Two bosons in a double well, in one dimension

Two bosons (ħ = m = 1) move in the continuum on the whole line, in the potential v(x) = −3 exp(−(x + 1)²/0.5625) − 2 exp(−(x − 1)²/0.5625). They have the softened dipolar repulsion w(r) = 1/(r² + 0.5625)^(3/2). E is the lowest level, and E′ the second level.

Bounds, including those on v, orbital energies and Onsager's cost, are rounded outwards (lower ones down, upper ones up). Gaps come from the printed numbers.

Cutting the line at ±10 with Neumann conditions can only lower E, and v ≥ −0.001 outside. With one or two particles out there, their repulsion dropped and the rest bounded as below, the energy is at least −1.766 − 0.001 = −1.767 or −2 × 0.001 = −0.002. So a lower bound for |x| < 10 holds on the whole line, up to −1.767.

Inside the cuts, orbitals 1 to 7 have energies of at least −1.766, −0.976, −0.012, 0.016, 0.047, 0.147, 0.235. Dropping w gives E ≥ −2 × 1.766 = −3.532.

Onsager: w is positive definite, so the two particles with countercharges 0.8 and 0.5 at −1 and 1 have energy ≥ 0, self-terms included. In place of their repulsion, v gains 0.8w(|x + 1|) + 0.5w(|x − 1|), at a cost of ½(2 + 0.8² + 0.5²)w(0) + 0.4w(2) ≤ 3.467. The new levels inside the cuts give E ≥ −2 × 0.499 − 3.467 = −4.465, worse than dropping w.

A preliminary trial state gives E ≤ −2.7. Bazley's inequality w ≥ P[P(w + c)⁻¹P]⁻¹P − c holds for any projection P and shift c > 0. If P keeps the orbital products with energy under the cutoff −2.7 + c, all others stay at or above −2.7, and a finite matrix gives the bound. For the orbitals (1,1) alone, ⟨w⟩ ≈ 1.244 would become 1/0.6247 − 0.7 ≈ 0.901 at c = 0.7. The cutoff −2 keeps (1,1) and (1,2), where 1/(w + 0.7) ≈ [[0.625, −0.161], [−0.161, 0.987]]. From unrounded entries and orbital energies, H becomes [[−2.560, 0.272], [0.272, −2.384]], which gives −2.758. The best trial state's main configurations in the first eight orbitals have these uncertified weights.
orbitals | energy | in that matrix's lowest state | in the best trial state (hard-wall orbitals)
(1,1) | −2 × 1.766 = −3.532 | 0.6540 | 0.5323
(1,2) | −1.766 − 0.976 = −2.742 | 0.3460 | 0.4027
(2,2) | −2 × 0.976 = −1.952 | left out | 0.0360
(1,3) | −1.766 − 0.012 = −1.778 | left out | 0.0144
(1,5) | −1.766 + 0.047 = −1.719 | left out | 0.0050
(1,7) | −1.766 + 0.235 = −1.531 | left out | 0.0018
(2,3) | −0.976 − 0.012 = −0.988 | left out | 0.0012
all others | – | under 0.0005 | 0.0066

Rayleigh–Ritz with walls at ±10 gives upper bounds, and gaps are relative to w's effect, 0.826.
c | cutoff | Neumann states | lower | upper | gap | time
0.7 | −2 | 2 | −2.76 | −2.56 | 24% | 30 ms
1.5 | −1.2 | 10 | −2.724 | −2.682 | 5.1% | 30 ms
3 | 0.3 | 38 | −2.711 | −2.697 | 1.7% | 40 ms
5 | 2.3 | 108 | −2.7072 | −2.7034 | 0.46% | 60 ms
10 | 7.3 | 274 | −2.70608 | −2.70551 | 0.069% | 0.11 s
30 | 27.3 | 933 | −2.705931 | −2.705920 | 0.0013% | 1.2 s
So −2.705931 ≤ E ≤ −2.705920. Removing one particle leaves one particle in [−1.76538, −1.76537], costing 0.940540 to 0.940561.

The same method encloses the other state.
state | bound without w (inside the cuts) | main orbitals and weight | lower | upper | minus E
second level | −2.742 | (1,2), 50% | −2.078940 | −2.078900 | [0.626980, 0.627031]

Other repulsions give:
w | E | E′ − E
0.1/(r² + 0.5625)^(3/2) | [−3.40919, −3.40917] | [0.72314, 0.72317]
0.25/(r² + 0.5625)^(3/2) | [−3.23903, −3.23899] | [0.63479, 0.63486]
0.5/(r² + 0.5625)^(3/2) | [−2.99839, −2.99831] | [0.54246, 0.54261]
1.5/(r² + 0.5625)^(3/2) | [−2.56103, −2.56101] | [0.79301, 0.81503]